Sums of squares for the gap of a 5-state chain with a matrix-product ground state

On an infinite chain with the states |0⟩, |1⟩, |2⟩, |3⟩, |4⟩, Ω has amplitudes ⋯A(s₁)A(s₂)⋯, where
A(0) = [[1,0,0], [0,1,0], [0,0,1]]
A(1) = [[0,0,1], [−1,0,0], [0,−1,0]]
A(2) = [[1,0,0], [0,−1,0], [0,0,0]]
A(3) = [[0,1,0], [0,0,−1], [1,0,0]]
A(4) = [[1,0,0], [0,1,0], [0,0,−1]]
In H = Σhᵢ, each h projects 2 adjacent sites on the kernel of their density matrix in Ω. Bound the bulk gap Δ.

All bounds are rounded outwards (lower ones down, upper ones up). The percentage width comes from the printed bounds.

The entries of A(s₁)A(s₂) give the 2-site states that occur in Ω:
(1,1): |00⟩ + |02⟩ + |04⟩ + |13⟩ + |20⟩ + |22⟩ + |24⟩ − |31⟩ + |40⟩ + |42⟩ + |44⟩
(1,2): |03⟩ − |11⟩ + |23⟩ + |30⟩ − |32⟩ + |34⟩ + |43⟩
(1,3): |01⟩ + |10⟩ − |14⟩ + |21⟩ − |33⟩ + |41⟩
(2,1): −|01⟩ − |10⟩ − |12⟩ − |14⟩ + |21⟩ − |33⟩ − |41⟩
(2,2): |00⟩ − |02⟩ + |04⟩ − |13⟩ − |20⟩ + |22⟩ − |24⟩ + |31⟩ + |40⟩ − |42⟩ + |44⟩
(2,3): −|03⟩ − |11⟩ + |23⟩ − |30⟩ + |34⟩ − |43⟩
(3,1): |03⟩ + |11⟩ + |30⟩ + |32⟩ + |34⟩ − |43⟩
(3,2): −|01⟩ − |10⟩ + |12⟩ − |14⟩ + |33⟩ + |41⟩
(3,3): |00⟩ − |04⟩ + |13⟩ + |31⟩ − |40⟩ + |44⟩
They span 9 of 25 dimensions. Products of length 2 span all 3×3 matrices and 3 sites have exactly 9 zero-energy states. So on any longer stretch those differ only by their end indices, and Ω is the infinite chain's only one. The range of h, split into the parts P that it does not mix, is the orthogonal complement, spanned by these orthogonal vectors (squared norms in brackets):
P₁: φ₁ = |00⟩ − |44⟩ (2); φ₂ = |02⟩ − |20⟩ (2); φ₃ = |04⟩ − |40⟩ (2); φ₄ = |24⟩ − |42⟩ (2); φ₅ = |02⟩ − |13⟩ + |20⟩ + |31⟩ (4); φ₆ = |00⟩ − |13⟩ − 2|22⟩ − |31⟩ + |44⟩ (8); φ₇ = |02⟩ + |13⟩ + |20⟩ − 2|24⟩ − |31⟩ − 2|42⟩ (12); φ₈ = |00⟩ − 4|04⟩ − 5|13⟩ + 6|22⟩ − 5|31⟩ − 4|40⟩ + |44⟩ (120)
P₂: φ₉ = |01⟩ − |10⟩ (2); φ₁₀ = 2|12⟩ − |33⟩ − |41⟩ (6); φ₁₁ = |01⟩ + |10⟩ − 2|14⟩ + 2|33⟩ − 2|41⟩ (14); φ₁₂ = 2|12⟩ + 6|14⟩ + 12|21⟩ + 5|33⟩ − |41⟩ (210)
P₃: φ₁₃ = |03⟩ − |30⟩ (2); φ₁₄ = |11⟩ + 2|23⟩ − |34⟩ (6); φ₁₅ = |03⟩ − 2|11⟩ + |30⟩ − 2|34⟩ − 2|43⟩ (14); φ₁₆ = 5|11⟩ − 2|23⟩ − 12|32⟩ + |34⟩ − 6|43⟩ (210)

The transfer map E(X) = ΣA(s)XA(s)ᵀ is [[3,1,1], [1,3,1], [1,1,2]] on X₁₁,X₂₂,X₃₃ and [[1,−1,−1], [1,0,−1], [1,−1,0]] on X₁₂,X₂₃,X₃₁ (likewise transposed). From (x − 1)²(x − 2)(x² + 1)²(x² − 6x + 6) = 0 its top eigenvalue is λ = 3 + √3, with left eigenvector L = diag(1, 1, 0.7321) and right R = diag(1, 1, 0.7321). The next in modulus is 2, so the correlation length is 1.16.

Upper bound. Superpose, with phases zˣ = e^(ikx), the states in which site x has B in place of A, where B(0) = 3e₁₁, B(1) = 3e₁₃, B(2) = 2e₁₁ + e₃₃, B(3) = 2e₁₂, B(4) = 3e₁₁ − e₂₂ in matrix units eᵢⱼ. A term of H feels only the copies with B under it, and each φ contributes (from unrounded λ, L and R, here and below):
φ | N = ⟨φ|BA + zAB⟩ | tr(N†LNR)/‖φ‖²
φ₁ | (1+z)e₂₂ | 1.0000 + 1.0000 cos k
φ₂ | (1−z)e₁₁ + (−1+z)e₃₃ | 1.5359 − 1.5359 cos k
φ₃ | (1−z)e₂₂ | 1.0000 − 1.0000 cos k
φ₄ | (−1+z)e₁₁ + (−1+z)e₂₂ + (−1+z)e₃₃ | 2.5359 − 2.5359 cos k
φ₅ | 5ze₁₁ + 2ze₂₂ + (1+4z)e₃₃ | 9.5276 + 1.0718 cos k
φ₆ | (1+2z)e₁₁ + (−1+z)e₂₂ − 3ze₃₃ | 1.4779 + 0.25000 cos k
φ₇ | −5ze₁₁ + (−2−4z)e₂₂ + 3e₃₃ | 4.1519 + 1.3333 cos k
φ₈ | (−11−6z)e₁₁ + (3+13z)e₂₂ − 15ze₃₃ | 3.7965 + 1.7500 cos k
φ₉ | 3ze₁₃ + 3ze₂₁ | 7.7942
φ₁₀ | (−1−z)e₁₃ + (−1−4z)e₂₁ − 2ze₃₂ | 3.5654 + 1.5774 cos k
φ₁₁ | (2−3z)e₁₃ + (−2+3z)e₂₁ + 2ze₃₂ | 1.8175 − 1.4846 cos k
φ₁₂ | (−7+35z)e₁₃ + (−1−22z)e₂₁ + (−12+16z)e₃₂ | 8.1450 − 2.8372 cos k
φ₁₃ | (1+2z)e₁₂ − 3ze₃₁ | 5.7942 + 2.0000 cos k
φ₁₄ | (−1+5z)e₁₂ − 3ze₂₃ + (2−3z)e₃₁ | 7.0175 − 3.1308 cos k
φ₁₅ | e₁₂ + (−2+6z)e₂₃ − 3ze₃₁ | 2.6336 − 1.2549 cos k
φ₁₆ | (−11−17z)e₁₂ + (−6−3z)e₂₃ + (−2−21z)e₃₁ | 3.6605 + 2.1993 cos k
The sum 65.45 − 2.598 cos k, over λ²tr(LR) = 56.78, is the energy per site: 1.107 at k = 0. Less their component 0.933 along Ω, copies 0,1,2,3 sites apart overlap by 1.97, 0.830, 0.348, 0.146, and the Fourier sum of all overlaps is the squared norm per site, 4.837. So Δ ≤ 0.229. The single mode Σₓe^(ikx)(Oₓ − ⟨O⟩)Ω with O = |4⟩⟨2| and k = 0 gives 0.635. Optimizing B on 1, 2, 3 sites (36, 180, 900 parameters, 4 s) gives Δ ≤ 0.201, 0.168, 0.166 at k = 0.

Lower bounds. Let εₘ be the least nonzero level of m consecutive terms with open ends. Terms more than 1 apart commute, so their products are ≥ 0, and ‖h‖ ≤ 1. Squaring the block and adding its translates, as Knabe did, then gives Δ ≥ (mεₘ − 1)/(m − 1), which no length below makes positive. More flexibly, a semidefinite program makes Σᵢⱼhᵢhⱼ/(m − |i − j|) − γΣhᵢ/m + Y⊗1 − 1⊗Y ≥ 0 on the block, where Y acts on the excited states of m − 1 terms, within each class of strings that they connect. Over all translates Y cancels and only distant products are missing, so H² ≥ γH and Δ ≥ γ.
m | largest matrix | εₘ ≥ | unknowns in Y | γ | seconds
2 | 47 | 0.1507 | 56 | fails (≈ −0.45) | 0.05
3 | 219 | 0.1676 | 2322 | 0.142 | 6

What mattered at m = 3. Each version of that inequality is limited by a worst block state (uncertified), whose products at distance 0, 1, … add up to about the best γ, in units of its energy. With Y = 0 it has 22, 56, 22% of its energy on successive terms (averaged over degenerate states), whereas Y forces equal shares.
version | % of its energy in the leading parts of h | products by distance | γ
Y = 0 | P₁: 51, P₂: 24, P₃: 24 (100% in all before rounding) | 1.000, −1.243, 0.117 | none
no products beyond distance 1 | P₁: 58, P₂: 21, P₃: 21 | 1.000, −1.275 | none
full | P₁: 44, P₂: 28, P₃: 28 | 1.000, −1.004, 0.146 | 0.142
The best trial state puts 41.2, 29.4, 29.4% of its energy in P₁, P₂, P₃.

So 0.142 ≤ Δ ≤ 0.166, a width of 14% of the upper bound. A ring of 6 sites has gap 0.165 (uncertified).